A quantum dot of eleven unit cubes in two layers

Layer 1:
· · A · ·
B C D E ·
· F · · ·

Layer 2:
· · · · ·
G H I J K
· · · · ·

Layers are stacked along z, with x to the right and y up the page. Bound the lowest eigenvalue λ of the continuum −∇² in the union of A to K, with ψ = 0 on its surface. Then bound the probabilities of some well-occupied cubes.

Bounds, including those on probabilities, are rounded outwards (lower ones down, upper ones up). Gaps and the probabilities' ranges come from the printed bounds.

Enlarging the dot lowers λ, so the enclosing 5×3×2 box gives λ ≥ π²(1/25 + 1/9 + 1/4) ≥ 3.958. The ball of the same volume 11, with a radius just under 1.3797, lies lower too (Faber–Krahn), so λ ≥ π²/1.3797² ≥ 5.184. Along a wall-to-wall chord of length ℓ, the kinetic energy is at least π²/ℓ² per unit probability. Summed over the axis-parallel chords through a point, 1/ℓ² is 1/16 + 1/4 + 1/4 = 9/16 in C and D; 1/25 + 1/4 + 1 = 129/100 in G, H, I and J; 1/16 + 1/4 + 1 = 21/16 in B and E; 1/25 + 1 + 1 = 51/25 in K; 1/4 + 1 + 1 = 9/4 in A and F. So λ ≥ 9π²/16 ≥ 5.551.

A plane section, which costs at least its own lowest level (certified separately), can replace two of the chords. Each cube then pays for its section and for the chord normal to it.

normal | sections and their lower bounds | a cheapest cube | λ ≥
x | ADI, CFH 9.58; BG, EJ 12.33; K 19.73 | H: 9.58 + π²/25 | 9.97
y | BCDEGHIJK 3.05; A, F 19.73 | C: 3.05 + π²/4 | 5.51
z | ABCDEF 7.26; GHIJK 10.26 | B: 7.26 + π²/4 | 9.72

The inscribed 4×1×2 box BCDEGHIJ gives λ ≤ 21π²/16 ≤ 12.96. A better trial state mixes the normalized ground states of three boxes, each extended by zero: u₁ on BCDEGHIJ (4×1×2, level 12.96), u₂ on AD (1×2×1, level 22.21) and u₃ on CF (1×2×1, level 22.21). Where they overlap, (∫uᵢuⱼ, ∫∇uᵢ·∇uⱼ) is (0.208, 1.16) for u₁u₂ and u₁u₃. These are rounded to the safe side, and ψ = 5u₁ + u₂ + u₃ has ∫ψ² ≥ 31.16 and ∫|∇ψ|² ≤ 391.62, so λ ≤ 12.57.

Hersch's method gives each shared face its own number p, and adds p∫ψ² over that face to the energy on one side and −p∫ψ² on the other, which changes nothing in total. Each cube then separates into intervals with these Robin coefficients at their ends (∞ at walls), and λ is at least the lowest cube's level. The table gives each interval's two coefficients and its ground state, with rounded constants and coordinates measured within the cube, and adds up the exact levels, each rounded down.

cube | x ends: ground state | y | z | level ≥
A | (∞, ∞): sin(πx) | (−2.9, ∞): sinh(2.88(1−y)) | (∞, ∞): sin(πz) | 9.86 − 8.31 + 9.86 = 11.41
B | (∞, −1.6): sinh(1.43x) | (∞, ∞): sin(πy) | (∞, 0.4): sin(1.79z) | −2.04 + 9.86 + 3.20 = 11.02
C | (1.6, 0): cos(1.01(1−x)) | (2.9, ∞): sin(2.44(1−y)) | (∞, 0.9): sin(1.99z) | 1.01 + 5.96 + 3.97 = 10.94
D | (0, 1.5): cos(0.988x) | (∞, 2.9): sin(2.44y) | (∞, 0.9): sin(1.99z) | 0.97 + 5.96 + 3.97 = 10.90
E | (−1.5, ∞): sinh(1.29(1−x)) | (∞, ∞): sin(πy) | (∞, 0.2): sin(1.69z) | −1.66 + 9.86 + 2.85 = 11.05
F | (∞, ∞): sin(πx) | (∞, −2.9): sinh(2.88y) | (∞, ∞): sin(πz) | 9.86 − 8.31 + 9.86 = 11.41
G | (∞, −1.1): sinh(0.553x) | (∞, ∞): sin(πy) | (−0.4, ∞): sin(1.26(1−z)) | −0.31 + 9.86 + 1.59 = 11.14
H | (1.1, 0): cos(0.890(1−x)) | (∞, ∞): sin(πy) | (−0.9, ∞): sin(0.542(1−z)) | 0.79 + 9.86 + 0.29 = 10.94
I | (0, 1.1): cos(0.890x) | (∞, ∞): sin(πy) | (−0.9, ∞): sin(0.542(1−z)) | 0.79 + 9.86 + 0.29 = 10.94
J | (−1.1, 2.9): sinh(0.942(1−x) + 0.34) | (∞, ∞): sin(πy) | (−0.2, ∞): sin(1.43(1−z)) | −0.89 + 9.86 + 2.05 = 11.02
K | (−2.9, ∞): sinh(2.88(1−x)) | (∞, ∞): sin(πy) | (∞, ∞): sin(πz) | −8.31 + 9.86 + 9.86 = 11.41

Hence λ ≥ 10.90, set by D, which beats the planes' 9.97. Subdividing tightens this. Each row below uses the optimal p on its grid for the lower bound, and Rayleigh–Ritz with piecewise triquadratic functions for the upper one. Graded parts grow as 1:3:5 from both ends.

parts per side | numbers p | functions | lower | upper | gap/upper | time
1 | 13 | 27 | 10.98 | 12.16 | 9.7% | 10 ms
2 equal | 184 | 423 | 11.24 | 11.98 | 6.2% | 40 ms
4 equal | 1792 | 4431 | 11.53 | 11.88 | 2.9% | 0.3 s
4 graded | 1792 | 4431 | 11.62 | 11.86 | 2.0% | 0.3 s
6 graded | 6408 | 16247 | 11.72 | 11.84 | 1.0% | 2.2 s

Add a potential ±v where the ground state has probability P. As a trial state it gives λ(±v) ≤ λ ± vP, so with λ ≤ 11.84, Hersch's lower bounds on λ(+v) and λ(−v) confine P.

place | v | λ(+v) ≥ | λ(−v) ≥ | proved range of P | best trial state
D | 2 | 12.07 | 10.96 | 11.5% to 44.0% | 26.9%
C | 2 | 12.05 | 10.96 | 10.5% to 44.0% | 26.4%
I | 5 | 12.13 | 10.42 | 5.8% to 28.4% | 15.5%